Bounding H² instead of H: the XY model in a field on an open chain of three sites

Each site has a spin ½ with Pauli matrices X, Y, Z, and a string is a product of these. Enclose the lowest eigenvalue E₀ of
  (a) H = X₁X₂ + X₂X₃ + 3Y₁Y₂ + 3Y₂Y₃ − 3X₁ − 3X₂ − 3X₃
  (b) H = X₁X₂ + X₂X₃ + Y₁Y₂ + Y₂Y₃ − 4Z₁ − 2Z₂ − 4Z₃
  (c) H = 2X₁X₂ + 2X₂X₃ + Y₁Y₂ + Y₂Y₃ − 5X₁ − 5X₂ − 5X₃

Bounds are rounded outwards (lower ones down, upper ones up). Percentages come from the rounded numbers as printed.

(a) A sum Σ aP of mutually anticommuting strings squares to Σ a², so it is at least −√(Σ a²). Splitting the terms into such groups,
  −3X₂ + 3Y₁Y₂ ≥ −√(9 + 9) = −3√2
  −3X₃ + 3Y₂Y₃ ≥ −√(9 + 9) = −3√2
  −3X₁ + X₁X₂ + X₂X₃ ≥ −5 (term by term)
and E₀ ≥ −5 − 6√2 ≥ −13.4853.

In H², only commuting pairs leave cross terms:
  2(X₁X₂)(X₂X₃) = 2X₁X₃
  2(X₁X₂)(3Y₁Y₂) = −6Z₁Z₂
  2(X₁X₂)(−3X₁) = −6X₂
  2(X₁X₂)(−3X₂) = −6X₁
  2(X₁X₂)(−3X₃) = −6X₁X₂X₃
  2(X₂X₃)(3Y₂Y₃) = −6Z₂Z₃
  2(X₂X₃)(−3X₁) = −6X₁X₂X₃
  2(X₂X₃)(−3X₂) = −6X₃
  2(X₂X₃)(−3X₃) = −6X₂
  2(3Y₁Y₂)(3Y₂Y₃) = 18Y₁Y₃
  2(3Y₁Y₂)(−3X₃) = −18Y₁Y₂X₃
  2(3Y₂Y₃)(−3X₁) = −18X₁Y₂Y₃
  2(−3X₁)(−3X₂) = 18X₁X₂
  2(−3X₁)(−3X₃) = 18X₁X₃
  2(−3X₂)(−3X₃) = 18X₂X₃
So H² = 47 + 20X₁X₃ − 6Z₁Z₂ − 12X₂ − 6X₁ − 12X₁X₂X₃ − 6Z₂Z₃ − 6X₃ + 18Y₁Y₃ − 18Y₁Y₂X₃ − 18X₁Y₂Y₃ + 18X₁X₂ + 18X₂X₃. Shifting H cancels X₁X₂ and X₂X₃: (H − 9)² = 128 + 20X₁X₃ − 6Z₁Z₂ + 42X₂ + 48X₁ − 12X₁X₂X₃ − 6Z₂Z₃ + 48X₃ + 18Y₁Y₃ − 18Y₁Y₂X₃ − 54Y₁Y₂ − 18X₁Y₂Y₃ − 54Y₂Y₃.

Grouping again,
  48X₁ − 54Y₁Y₂ ≤ √(2304 + 2916) = 6√145
  42X₂ − 18Y₁Y₂X₃ − 54Y₂Y₃ ≤ √(1764 + 324 + 2916) = 6√139
  −6Z₁Z₂ + 20X₁X₃ ≤ √(36 + 400) = 2√109
  48X₃ + 18Y₁Y₃ − 18X₁Y₂Y₃ ≤ √(2304 + 324 + 324) = 6√82
  −12X₁X₂X₃ − 6Z₂Z₃ ≤ 18 (term by term)
Thus (H − 9)² ≤ 146 + 6√82 + 2√109 + 6√139 + 6√145 and E₀ ≥ −10.0841.

For an upper bound, take the state (unnormalized, with Z = 1 on ↑):
  6|↑↑↑⟩ + 5|↑↑↓⟩ + |↑↓↑⟩ + 5|↑↓↓⟩ + 5|↓↑↑⟩ + |↓↑↓⟩ + 5|↓↓↑⟩ + 6|↓↓↓⟩ on sites 1, 2 and 3, with ⟨X₁⟩ = ⟨X₃⟩ = ⟨X₁X₂⟩ = ⟨X₂X₃⟩ = 70/87, ⟨X₂⟩ = 62/87, ⟨Y₁Y₂⟩ = ⟨Y₂Y₃⟩ = −50/87
This gives ⟨H⟩ = 70/87 + 70/87 + 3·(−50/87) + 3·(−50/87) − 3·(70/87) − 3·(62/87) − 3·(70/87) = −766/87 ≤ −8.8045.

Hence −10.0841 ≤ E₀ ≤ −8.8045, a gap of 15% of the trial energy's depth below the spectrum's mean (at 0). Numerically (uncertified) E₀ ≈ −8.8055, so the lower bound has over 99% of the slack.

(b) Grouping the terms,
  −4Z₁ + X₁X₂ ≥ −√(16 + 1) = −√17
  −2Z₂ + Y₁Y₂ + X₂X₃ ≥ −√(4 + 1 + 1) = −√6
  −4Z₃ + Y₂Y₃ ≥ −√(16 + 1) = −√17
and E₀ ≥ −√6 − 2√17 ≥ −10.6958.

The cross terms are
  2(X₁X₂)(X₂X₃) = 2X₁X₃
  2(X₁X₂)(Y₁Y₂) = −2Z₁Z₂
  2(X₁X₂)(−4Z₃) = −8X₁X₂Z₃
  2(X₂X₃)(Y₂Y₃) = −2Z₂Z₃
  2(X₂X₃)(−4Z₁) = −8Z₁X₂X₃
  2(Y₁Y₂)(Y₂Y₃) = 2Y₁Y₃
  2(Y₁Y₂)(−4Z₃) = −8Y₁Y₂Z₃
  2(Y₂Y₃)(−4Z₁) = −8Z₁Y₂Y₃
  2(−4Z₁)(−2Z₂) = 16Z₁Z₂
  2(−4Z₁)(−4Z₃) = 32Z₁Z₃
  2(−2Z₂)(−4Z₃) = 16Z₂Z₃
So H² = 40 + 2X₁X₃ + 14Z₁Z₂ − 8X₁X₂Z₃ + 14Z₂Z₃ − 8Z₁X₂X₃ + 2Y₁Y₃ − 8Y₁Y₂Z₃ − 8Z₁Y₂Y₃ + 32Z₁Z₃.

Grouping again,
  14Z₁Z₂ + 2X₁X₃ − 8Z₁X₂X₃ ≤ √(196 + 4 + 64) = 2√66
  32Z₁Z₃ − 8X₁X₂Z₃ − 8Z₁Y₂Y₃ ≤ √(1024 + 64 + 64) = 24√2
  14Z₂Z₃ − 8Y₁Y₂Z₃ + 2Y₁Y₃ ≤ √(196 + 64 + 4) = 2√66
Thus H² ≤ 40 + 24√2 + 4√66 and E₀ ≥ −10.3169.

For an upper bound, take the state with Z₁ = Z₂ = Z₃ = 1. Only products of the fixed strings have nonzero means, so ⟨X₁X₂⟩ = ⟨X₂X₃⟩ = ⟨Y₁Y₂⟩ = ⟨Y₂Y₃⟩ = 0. This gives ⟨H⟩ = −4 − 2 − 4 = −10.

Hence −10.3169 ≤ E₀ ≤ −10, a gap of 3.2% of the trial energy's depth below the spectrum's mean (at 0). Numerically E₀ ≈ −10.0000, so the lower bound has all of the slack.

(c) Grouping the terms,
  −5X₂ + Y₁Y₂ ≥ −√(25 + 1) = −√26
  −5X₃ + Y₂Y₃ ≥ −√(25 + 1) = −√26
  −5X₁ + 2X₁X₂ + 2X₂X₃ ≥ −9 (term by term)
and E₀ ≥ −9 − 2√26 ≥ −19.1981.

The cross terms are
  2(2X₁X₂)(2X₂X₃) = 8X₁X₃
  2(2X₁X₂)(Y₁Y₂) = −4Z₁Z₂
  2(2X₁X₂)(−5X₁) = −20X₂
  2(2X₁X₂)(−5X₂) = −20X₁
  2(2X₁X₂)(−5X₃) = −20X₁X₂X₃
  2(2X₂X₃)(Y₂Y₃) = −4Z₂Z₃
  2(2X₂X₃)(−5X₁) = −20X₁X₂X₃
  2(2X₂X₃)(−5X₂) = −20X₃
  2(2X₂X₃)(−5X₃) = −20X₂
  2(Y₁Y₂)(Y₂Y₃) = 2Y₁Y₃
  2(Y₁Y₂)(−5X₃) = −10Y₁Y₂X₃
  2(Y₂Y₃)(−5X₁) = −10X₁Y₂Y₃
  2(−5X₁)(−5X₂) = 50X₁X₂
  2(−5X₁)(−5X₃) = 50X₁X₃
  2(−5X₂)(−5X₃) = 50X₂X₃
So H² = 85 + 58X₁X₃ − 4Z₁Z₂ − 40X₂ − 20X₁ − 40X₁X₂X₃ − 4Z₂Z₃ − 20X₃ + 2Y₁Y₃ − 10Y₁Y₂X₃ − 10X₁Y₂Y₃ + 50X₁X₂ + 50X₂X₃. Shifting H cancels X₁X₂ and X₂X₃: (H − 25/2)² = 965/4 + 58X₁X₃ − 4Z₁Z₂ + 85X₂ + 105X₁ − 40X₁X₂X₃ − 4Z₂Z₃ + 105X₃ + 2Y₁Y₃ − 10Y₁Y₂X₃ − 25Y₁Y₂ − 10X₁Y₂Y₃ − 25Y₂Y₃.

Grouping again,
  105X₁ − 10Y₁Y₂X₃ ≤ √(11025 + 100) = 5√445
  85X₂ − 25Y₁Y₂ − 10X₁Y₂Y₃ ≤ √(7225 + 625 + 100) = 5√318
  −4Z₁Z₂ + 58X₁X₃ − 25Y₂Y₃ ≤ √(16 + 3364 + 625) = 3√445
  105X₃ − 4Z₂Z₃ + 2Y₁Y₃ ≤ √(11025 + 16 + 4) = 47√5
  −40X₁X₂X₃ ≤ 40
Thus (H − 25/2)² ≤ 1125/4 + 47√5 + 5√318 + 8√445 and E₀ ≥ −12.8825.

For an upper bound, take the state:
  5|↑↑↑⟩ + 5|↑↑↓⟩ + 4|↑↓↑⟩ + 5|↑↓↓⟩ + 5|↓↑↑⟩ + 4|↓↑↓⟩ + 5|↓↓↑⟩ + 5|↓↓↓⟩ on sites 1, 2 and 3, with ⟨X₁⟩ = ⟨X₂⟩ = ⟨X₃⟩ = ⟨X₁X₂⟩ = ⟨X₂X₃⟩ = 90/91, ⟨Y₁Y₂⟩ = ⟨Y₂Y₃⟩ = −10/91
This gives ⟨H⟩ = 2·(90/91) + 2·(90/91) − 10/91 − 10/91 − 5·(90/91) − 5·(90/91) − 5·(90/91) = −1010/91 ≤ −11.0989.

Hence −12.8825 ≤ E₀ ≤ −11.0989, a gap of 16% of the trial energy's depth below the spectrum's mean (at 0). Numerically E₀ ≈ −11.1253, so the lower bound has 99% of the slack.